Certified correlations of the spin-½ XYZ J₁–J₂ chain

Each site n ∈ ℤ has a spin Sₙ of length ½ (ħ = 1), and

H = Σₙ [SˣₙSˣₙ₊₁ + 0.5 (SʸₙSʸₙ₊₁ + SˣₙSˣₙ₊₂) + 0.8 SᶻₙSᶻₙ₊₁ + 0.25 SʸₙSʸₙ₊₂ + 0.4 SᶻₙSᶻₙ₊₂].

Bound the mean of O = SˣₙSˣₙ₊₂, averaged over n, in every ground state, and then other correlations.

Bounds are rounded outwards (lower ones down, upper ones up). Widths come from the printed bounds.

The spectrum of O runs from −0.25 to 0.25. A matrix-product state of bond dimension χ = 2 has energy at most U = −0.287499 per site. A ground state of H is a trial state for H + tΣₙO, so if that operator's energy is at least L(t), then t⟨O⟩ ≥ L(t) − U.

For t = −0.25, that operator is the sum of the translates of

K = 0.5 Sˣ₁Sˣ₂ + 0.5 Sˣ₂Sˣ₃ + 0.25 Sʸ₁Sʸ₂ + 0.25 Sʸ₂Sʸ₃ + 0.4 Sᶻ₁Sᶻ₂ + 0.4 Sᶻ₂Sᶻ₃ + 0.25 Sˣ₁Sˣ₃ + 0.25 Sʸ₁Sʸ₃ + 0.4 Sᶻ₁Sᶻ₃.

The sectors of K begin at −0.315 for even parity under Π(−1)^(s − m) and −0.315 for odd. So ⟨O⟩ ≤ (−0.315 + 0.287499)/(−0.25) ≤ 0.111.

Averaged over translations, any state's density matrix on S₁…S₇ has equal marginals on its first and last six spins. Minimizing the energy over all such matrices, at round values of t picked with hindsight from the optimization below, gives:

t | L(t) | ⟨O⟩
−0.005 | −0.28765 | ≤ 0.031
−0.002 | −0.287557 | ≤ 0.029
−0.001 | −0.287528 | ≤ 0.029
0.002 | −0.287572 | ≥ −0.037
0.005 | −0.28768 | ≥ −0.037
0.01 | −0.28787 | ≥ −0.038

With t optimized for each side, and shown rounded, the interval closes as follows. Each row rests on separate certificates, which are not printed. At infinite t, H drops out, which leaves a bound on O alone, such as an end of its spectrum. Widths are fractions of the operator's spectral range.

cluster | L(0) | best t (lower, upper) | ⟨O⟩ | width | time
S₁S₂S₃ | −0.287501 | ∞, −0.0029 | −0.25 to 0.085 | 67% | 0.04 s
S₁…S₄ | −0.287501 | ∞, −0.0029 | −0.25 to 0.085 | 67% | 0.05 s
S₁…S₅ | −0.287501 | 0.20, −0.0031 | −0.084 to 0.051 | 27% | 0.07 s
S₁…S₆ | −0.287501 | 0.36, −0.0031 | −0.084 to 0.051 | 27% | 0.2 s
S₁…S₇ | −0.287501 | 0.0047, −0.0026 | −0.037 to 0.029 | 13% | 2 s

Without any U, S₁…S₇ allows −0.25 to 0.25; with U = −0.169 (χ = 1), −0.243 to 0.241.

The same method bounds other means. The last two columns, from the density matrix that gives L(0) and from the trial state, are uncertified.

operator | spectral range | proved on S₁…S₇ | width | at L(0) | trial state
SˣₙSˣₙ₊₁ | 0.5 | −0.140 to −0.106 | 6.8% | −0.124 | −0.125
SʸₙSʸₙ₊₁ | 0.5 | −0.140 to −0.106 | 6.8% | −0.124 | −0.125
SᶻₙSᶻₙ₊₁ | 0.5 | −0.140 to −0.106 | 6.8% | −0.124 | −0.125
SˣₙSˣₙ₊₂ | 0.5 | −0.037 to 0.029 | 13% | −0.003 | 0.000
SʸₙSʸₙ₊₂ | 0.5 | −0.037 to 0.029 | 13% | −0.003 | 0.000
SᶻₙSᶻₙ₊₂ | 0.5 | −0.037 to 0.029 | 13% | −0.003 | 0.000

The signs of ⟨SˣₙSˣₙ₊₂⟩, ⟨SʸₙSʸₙ₊₂⟩ and ⟨SᶻₙSᶻₙ₊₂⟩ stay open.